Density-matrix bounds for HSiSi as the Si1–Si2 bond stretches, (7e, 7o)

The model geometry is linear, with these bond lengths in Å: Si1–Si2 2.13; Si2–H 1.50. From there Si1–Si2 is set to r = 1.8, 2.13, 2.6, 3.1, 3.6, 4.3 and 5.3 Å, the pieces moving rigidly. At each point H is the Coulomb Hamiltonian of 7 electrons in the 7 natural orbitals of a ²B₂ CASSCF/cc-pVDZ solution, with 11 inner orbitals (7 a₁, 2 b₁, 2 b₂) kept full. This finite model is defined by its integrals in double precision, and its lower bounds say nothing about the continuum.

Orbitals at 2.13 Å (C2v labels; main atomic weights):
1 (a₁): σ(Si1–Si2); Si1 3s 48%, Si2 3p 22%
2 (a₁): nonbonding σ; Si1 3p 40%, Si1 3s 39%
3 (b₁): π(Si1–Si2); Si2 3p 54%, Si1 3p 45%
4 (b₂): π(Si1–Si2); Si2 3p 59%, Si1 3p 40%
5 (b₁): π*(Si1–Si2); Si1 3p 55%, Si2 3p 45%
6 (b₂): π*(Si1–Si2); Si1 3p 59%, Si2 3p 35%
7 (a₁): σ*(Si1–Si2); Si1 3p 45%, Si2 3s 34%

E(r) is H's lowest doublet eigenvalue, in millihartree (mEh) from −578.315 hartree. The correlation energy will mean its depth below Φ, the high-spin determinant of these orbitals with most weight in that state. How do the lower bounds hold up along this path, and what do they prove about its shape?

Energy bounds are rounded outwards (lower ones down, upper ones up). The gaps and percentages that follow come from the printed numbers.

⟨H⟩ is linear in the one- and two-electron density matrices (the moments), so its minimum under conditions that every state obeys is a lower bound, here certified in interval arithmetic. The minimizing moments are called the optimum. With annihilators a, occupations n = a†a and their total N, ⟨B†B⟩ ≥ 0 for any linear combination B of monomials aa (D), a†a† (Q) or a†a (G). For aaa (T1) or a†aa (T2), the three-electron terms cancel in ⟨B†B + BB†⟩ ≥ 0. With S_z = S = 1/2, the sum rules are ⟨X(N↑ − 4)⟩ = ⟨X(N↓ − 3)⟩ = ⟨XS₊⟩ = 0 for X = 1 or a†a.

Full CI gives the trial state Ψ (²B₂), which is numerically exact, so the gaps below are the lower bounds' own slack.
r | natural occupations | weight of Φ | correlation energy | E ≤
1.8 Å | 1.99 1.95 1.94 1.00 0.06 0.05 0.03 | 0.93 | 52.9 | 7.807
2.13 Å | 1.98 1.93 1.91 0.98 0.10 0.06 0.04 | 0.90 | 67.8 | −67.588
2.6 Å | 1.97 1.91 1.79 0.96 0.22 0.08 0.08 | 0.82 | 94.9 | −41.86
3.1 Å | 1.97 1.92 1.48 0.98 0.52 0.07 0.06 | 0.65 | 104 | 0.457
3.6 Å | 1.96 1.94 1.20 1.00 0.80 0.06 0.04 | 0.47 | 127 | 9.120
4.3 Å | 1.96 1.94 1.07 1.00 0.93 0.06 0.04 | 0.39 | 151 | 11.417
5.3 Å | 1.96 1.94 1.02 1.00 0.98 0.06 0.04 | 0.36 | 169 | 12.277
At 3.6 Å, 4.3 Å and 5.3 Å, Φ is a poor reference. It may lie well above the Hartree–Fock determinant, which would make the relative gaps there look smaller.

Lower bounds, with each gap as a share of the correlation energy:
r | DQ | DQG | DQG+T1 | DQG+T1+T2
1.8 Å | −265 (516%) | −8.34 (31%) | 2.46 (10%) | 7.381 (0.81%)
2.13 Å | −456 (573%) | −87.03 (29%) | −74.94 (11%) | −68.482 (1.3%)
2.6 Å | −627 (617%) | −66.0 (25%) | −53.74 (13%) | −45.23 (3.6%)
3.1 Å | −723 (696%) | −21.7 (21%) | −9.46 (9.5%) | −1.521 (1.9%)
3.6 Å | −812 (647%) | −2.67 (9.3%) | 6.61 (2.0%) | 8.894 (0.18%)
4.3 Å | −915 (614%) | 3.28 (5.4%) | 10.747 (0.44%) | 11.382 (0.023%)
5.3 Å | −1032 (618%) | 4.89 (4.4%) | 11.991 (0.17%) | 12.269 (0.0047%)
mean seconds | 0.3 | 0.5 | 1.3 | 6.5

Next is the DQG optimum, uncertified. An eigenvalue is the least value of a condition's mean square over B with coefficients of norm 1 (– if above −10⁻⁵). At 1.8 Å, 2.13 Å, 2.6 Å and 3.1 Å another doublet is so close that the optimum may resemble a mixture of states.
r | DQG gap | largest difference from Ψ's occupations | T1 eigenvalue | T2 eigenvalue | gap closed by T1
1.8 Å | 16.147 | 0.33 | −0.019 | −0.026 | 67%
2.13 Å | 19.442 | 0.35 | −0.027 | −0.041 | 62%
2.6 Å | 24.14 | 0.36 | −0.041 | −0.047 | 51%
3.1 Å | 22.157 | 0.073 | −0.040 | −0.054 | 55%
3.6 Å | 11.79 | 0.043 | −0.032 | −0.040 | 79%
4.3 Å | 8.137 | 0.025 | −0.029 | −0.038 | 92%
5.3 Å | 7.387 | 0.024 | −0.028 | −0.038 | 96%

At 2.13 Å, Ψ has the leading weights |2221000⟩ 0.900, |2201200⟩ 0.027, |2210110⟩ 0.013 (digits are occupations of that point's natural orbitals, in order). The DQG optimum violates T1, for example on orbitals 3 [π(Si1–Si2)] and 5 [π*(Si1–Si2)]. For B = a₅↑a₃↓a₃↑ (braces are anticommutators), {B†, B} = n₃↑n₃↓n₅↑ + (1−n₃↑)(1−n₃↓)(1−n₅↑) = 1 − n₃↑ − n₃↓ − n₅↑ + n₃↑n₃↓ + n₃↑n₅↑ + n₃↓n₅↑ has the mean 0.006 in Ψ, but −0.015 in that optimum. Alone, this inequality gives E ≥ −86.99, closing 0.2% of the gap.

That optimum also violates T2, for example on orbitals 3, 4 [π(Si1–Si2)] and 6 [π*(Si1–Si2)]. For B = a†₃↓a₆↑a₄↑, {B†, B} = (1−n₃↓)n₄↑n₆↑ + n₃↓(1−n₄↑)(1−n₆↑) = n₃↓ − n₃↓n₄↑ − n₃↓n₆↑ + n₄↑n₆↑ has the mean 0.003 in Ψ, but −0.013 in that optimum. Alone, this inequality gives E ≥ −87.01, closing 0.1% of the gap.

At 2.6 Å, where the DQG gap is largest in mEh, Ψ has the leading weights |2221000⟩ 0.817, |2201200⟩ 0.066, |2210110⟩ 0.027. The DQG optimum violates T1, for example on orbitals 3 [π(Si1–Si2)] and 5 [π*(Si1–Si2)]. For B = a₅↑a₃↓a₃↑, {B†, B} = n₃↑n₃↓n₅↑ + (1−n₃↑)(1−n₃↓)(1−n₅↑) = 1 − n₃↑ − n₃↓ − n₅↑ + n₃↑n₃↓ + n₃↑n₅↑ + n₃↓n₅↑ has the mean 0.006 in Ψ, but −0.024 in that optimum. Alone, this inequality gains next to nothing.

That optimum also violates T2, for example on orbitals 3, 4 [π(Si1–Si2)] and 6 [π*(Si1–Si2)]. For B = a†₃↓a₆↑a₄↑, {B†, B} = (1−n₃↓)n₄↑n₆↑ + n₃↓(1−n₄↑)(1−n₆↑) = n₃↓ − n₃↓n₄↑ − n₃↓n₆↑ + n₄↑n₆↑ has the mean 0.007 in Ψ, but −0.023 in that optimum. Alone, this inequality gains next to nothing.

At 5.3 Å, Ψ has the leading weights |2221000⟩ 0.362, |2201200⟩ 0.346, |2211100⟩ 0.236. The DQG optimum violates T1, for example on orbitals 2 [σ on Si2], 3 [π(Si1–Si2)], 5 [π*(Si1–Si2)] and 6 [Si2 3pπ]. Take B₁ = a₆↑a₅↓a₂↑ and B₂ = a₆↑a₃↓a₂↑.
rounded mean of | Ψ | DQG
{B₁†, B₁} = n₂↑n₅↓n₆↑ + (1−n₂↑)(1−n₅↓)(1−n₆↑) = 1 − n₂↑ − n₅↓ − n₆↑ + n₂↑n₅↓ + n₂↑n₆↑ + n₅↓n₆↑ | 0.000 | −0.003
{B₂†, B₂} = n₂↑n₃↓n₆↑ + (1−n₂↑)(1−n₃↓)(1−n₆↑) | 0.000 | −0.004
{B₁†, B₂} = [n₂↑n₆↑ − (1−n₂↑)(1−n₆↑)]a†₅↓a₃↓ = −(1 − n₂↑ − n₆↑)a†₅↓a₃↓ | 0.000 | −0.012
The last column's −0.004 for B₂ is already impossible, and the cross term makes it worse. For B = B₁ + B₂, ⟨B†B + BB†⟩ = −0.003 − 0.004 − 2×0.012 = −0.031, against 0.000 in Ψ. Alone, this 2×2 block, the better of two tried, gives E ≥ 5.34, closing 6.1% of the gap.

One point's lower bound and another's upper bound enclose E(5.3 Å) − E(2.13 Å), which the trial energies put at 79.865.
conditions | at least | at most | width over that
DQG | 4.89 − (−67.588) = 72.478 | 12.277 − (−87.03) = 99.307 | 34%
DQG+T1 | 11.991 − (−67.588) = 79.579 | 12.277 − (−74.94) = 87.217 | 9.6%
DQG+T1+T2 | 12.269 − (−67.588) = 79.857 | 12.277 − (−68.482) = 80.759 | 1.1%
DQG proves that 2.13 Å is the lowest of these points in this orbital space, whereas DQ cannot rule out 1.8 Å, 2.6 Å, 3.1 Å, 3.6 Å, 4.3 Å or 5.3 Å.